Boundary terms in a cluster bound for the attractive Hubbard model on a two-dimensional net with four-rings, 8-rings and four sites per cell at n = 1

Spin-½ electrons move on an infinite two-dimensional lattice with sites A, B, C and D in each cell. Each cell's bonds, with the far end's cell offset in brackets, are of three types:
  α: A–B, B–C
  β: A–D, C–D
  γ: B–C(1,0), A–B(0,1)
Coordination numbers are 3 for A and C, 4 for B, and 2 for D.

  H = −Σ_bonds t T_ij + Σ_sites (U/2) q_i²,

with T_ij = Σ_σ (c†_iσ c_jσ + h.c.) and q_i = n_i − 1. Here t = 1 and U = −4. There is n = 1 electron per site, and e is the ground-state energy per site.

Take the cluster A00 B00 C00 D00 C10 D10, with sites numbered 1 to 6 in that order. Sites are named by position, so B10 is site B of cell (1,0). Which equalities between the means of equivalent operators raise its lower bound on e most, starting from equal weights?

Bounds are rounded outwards (lower ones down, upper ones up). Gaps and percentages come from the printed numbers.

Averaging a ground state over the lattice's symmetries keeps its energy and gives equivalent terms equal means. The equivalent sites are A ~ C. So if a cluster operator h has the same total coefficient, for each type of term, as one cell of H, then 4e = ⟨h⟩, which is at least the lowest level λ of h over all sectors of particle number and Sᶻ. Particle–hole symmetry makes a chemical potential unnecessary. A cluster's means refer to the lowest state of h, or to a mixture if there are several. The cluster has the bonds α 12 23, β 14 34 56, γ 25. Equal weights give
  h = −(T_12 + T_23) − (2/3)(T_14 + T_34 + T_56) − 2 T_25 − (4/3)(q_1² + q_3² + q_5²) − 2 q_2² − (q_4² + q_6²),
and e ≥ −3.0732. The largest sector has 400 states. Some of the means that should agree are (uncertified)
  q_1² 0.833, q_3² 0.833, q_5² 0.664;
  q_4² 0.787, q_6² 0.921;
  T_14 0.974, T_34 0.974, T_56 0.659.

Upper bounds come from trial states. Uncorrelated sites, filled at random so as to minimize just the on-site terms, have energy −2. A Hartree–Fock state with no appreciable local spins and about equal densities on equivalent sites gives e ≤ −2.6411. Separate strips holding 17/18 of the bonds, in matrix-product states of bond dimension 120, give e ≤ −2.6673. A gap is the distance from a lower bound to −2.6673, relative to the energy −2 + 2.6673 = 0.6673 gained over the uncorrelated sites.

If operators F and G are equivalent in the lattice, a multiple of F − G may be added to h, and the best one forces ⟨F⟩ = ⟨G⟩. We write P_ij = c†_i↑ c†_i↓ c_j↓ c_j↑ + h.c., Y_ij = Σ_σ (c†_iσ c_jσ + h.c.)(n_i,−σ − n_j,−σ)² and R_kij = c†_k↑ c†_k↓ (c_i↓ c_j↑ + c_j↓ c_i↑) + h.c. For the five types of operator whose means disagree most, among simple ones on up to three orbitals, imposing just the most violated relation gives
  Y_14 − Y_56, with mean 0.399: e ≥ −3.0668;
  T_14 − T_56, with mean 0.315: e ≥ −3.0699;
  q_5 q_6 − q_1 q_4, with mean 0.286: e ≥ −3.0663;
  P_14 − P_56, with mean 0.286: e ≥ −3.0644;
  q_3² − q_5², with mean 0.169: e ≥ −3.0490.
Each step below makes such trials and keeps the best, reoptimizing all coefficients. An arrow is a translation, and ~ another symmetry.
step | F | G | their sites | ⟨F⟩, ⟨G⟩ before | both after | lower bound | its rise as a share of the starting gap
1 | q_3² | q_5² | C00 → C10 | 0.833, 0.664 | 0.721 | −3.0490 | 6.0%
2 | Y_34 | Y_56 | C00 D00 → C10 D10 | 1.186, 0.437 | 0.666 | −3.0278 | 5.2%
3 | q_1² T_23 | q_3² T_12 | A00 B00 C00 ~ C00 A00 B00 | 0.869, 0.436 | 0.621 | −3.0133 | 3.6%
4 | Y_14 | Y_34 | A00 D00 ~ C00 D00 | 0.980, 0.661 | 0.785 | −3.0096 | 0.9%
5 | q_1² | q_5² | A00 ~ C10 | 0.805, 0.732 | 0.745 | −3.0040 | 1.4%
6 | q_6² | q_4² | D10 → D00 | 0.871, 0.784 | 0.829 | −2.9960 | 2.0%
7 | T_56 | T_34 | C10 D10 → C00 D00 | 0.938, 0.840 | 0.880 | −2.9923 | 0.9%
8 | T_34 | T_14 | C00 D00 ~ A00 D00 | 0.880, 0.853 | 0.871 | −2.9917 | 0.1%
9 | q_5² q_6² | q_3² q_4² | C10 D10 → C00 D00 | 0.654, 0.646 | 0.648 | −2.9906 | 0.3%
10 | R_324 | R_124 | C00 B00 D00 ~ A00 B00 D00 | 0.126, 0.106 | 0.112 | −2.9905 | 0.02%
11 | q_3 q_4 | q_1 q_4 | C00 D00 ~ A00 D00 | −0.268, −0.297 | −0.501 | −2.9904 | 0.02%

At step 5 the largest mismatch, 0.119 between q_5 q_6 and q_1 q_4, would have gained 0.0003, against 0.0056 for the one kept. Steps 2, 3, 4, 9, 10 and 11 bring in operators that h did not contain. Rounded to three decimals, the final certificate adds to h
  1.876(q_3² − q_5²) + 0.614(Y_34 − Y_56) − 0.035(q_1² T_23 − q_3² T_12) + 0.058(Y_14 − Y_34) + 0.954(q_1² − q_5²) + 0.115(q_6² − q_4²) + 0.443(T_56 − T_34) + 0.027(T_34 − T_14) + 1.308(q_5² q_6² − q_3² q_4²) + 0.067(R_324 − R_124) + 0.028(q_3 q_4 − q_1 q_4).
With 0, 1, 2, … electrons the lowest levels are about −8.00, −8.96, −11.15, −11.43, −11.961, −11.961, −11.961, −11.961, −11.961, −11.43, −11.15, −8.96, −8.00. The proved minimum gives e ≥ −11.9614/4 ≥ −2.9904.

Optimizing the weights of H's terms imposes 6 relations and gives −3.0002. Whole families, with S_i the spin at i, X_ij = Σ_σ (c†_iσ c_jσ + h.c.)(n_i,−σ − ½) and S_ij = ½ c†_i σ c_j + h.c. (σ being the Pauli matrices), add to that:
family | more relations | lower bound | share of that gap closed
+ Y_ij | 3 | −2.9917 | 2.6%
+ P_ij | 3 | −2.9954 | 1.4%
+ q_i q_j | 3 | −2.9960 | 1.3%
+ q_i² q_j² | 3 | −2.9969 | 1.0%
+ S_i·S_j | 3 | −2.9995 | 0.2%
+ the families on up to two orbitals together | 16 | −2.9894 | 3.2%
+ the families on up to three orbitals together | 28 | −2.9894 | 3.2%
The single families' largest mismatches at the optimized weights are Y_14 0.783 against Y_56 0.644; P_34 0.455 against P_56 0.288; q_5 q_6 −0.288 against q_3 q_4 −0.455; q_1² q_4² 0.678 against q_5² q_6² 0.660; S_5·S_6 −0.050 against S_1·S_4 −0.055.
The families X_ij, q_k T_ij, S_k·S_ij, R_kij, q_k² T_ij and q_k² S_i·S_j, with 13 relations in all, gain next to nothing alone and have no row. The last row took 0.4 s from a warm start, and the eleven chosen relations reach 99% of its gain over their starting point.

The gap 0.3221 of the best bound splits among the terms of H by the difference of their uncertified means:
term | coefficient per site | mean in the bound | in the best trial state | part of the gap
q_i² on A and C | −1 | 0.743 | 0.795 | −0.052
q_i² on B | −0.5 | 0.677 | 0.766 | −0.045
q_i² on D | −0.5 | 0.818 | 0.827 | −0.005
T_ij on α bonds | −0.5 | 0.763 | 0.636 | 0.064
T_ij on β bonds | −0.5 | 0.871 | 0.855 | 0.008
T_ij on γ bonds | −0.5 | 1.363 | 0.660 | 0.352

Result: −2.9894 ≤ e ≤ −2.6673, a gap of 48%. The lower bound comes from adding the families on up to two orbitals together, by a separate certificate that is not shown. The best mean-field energy found, −2.6411, is too high by 0.0262 to 0.3483.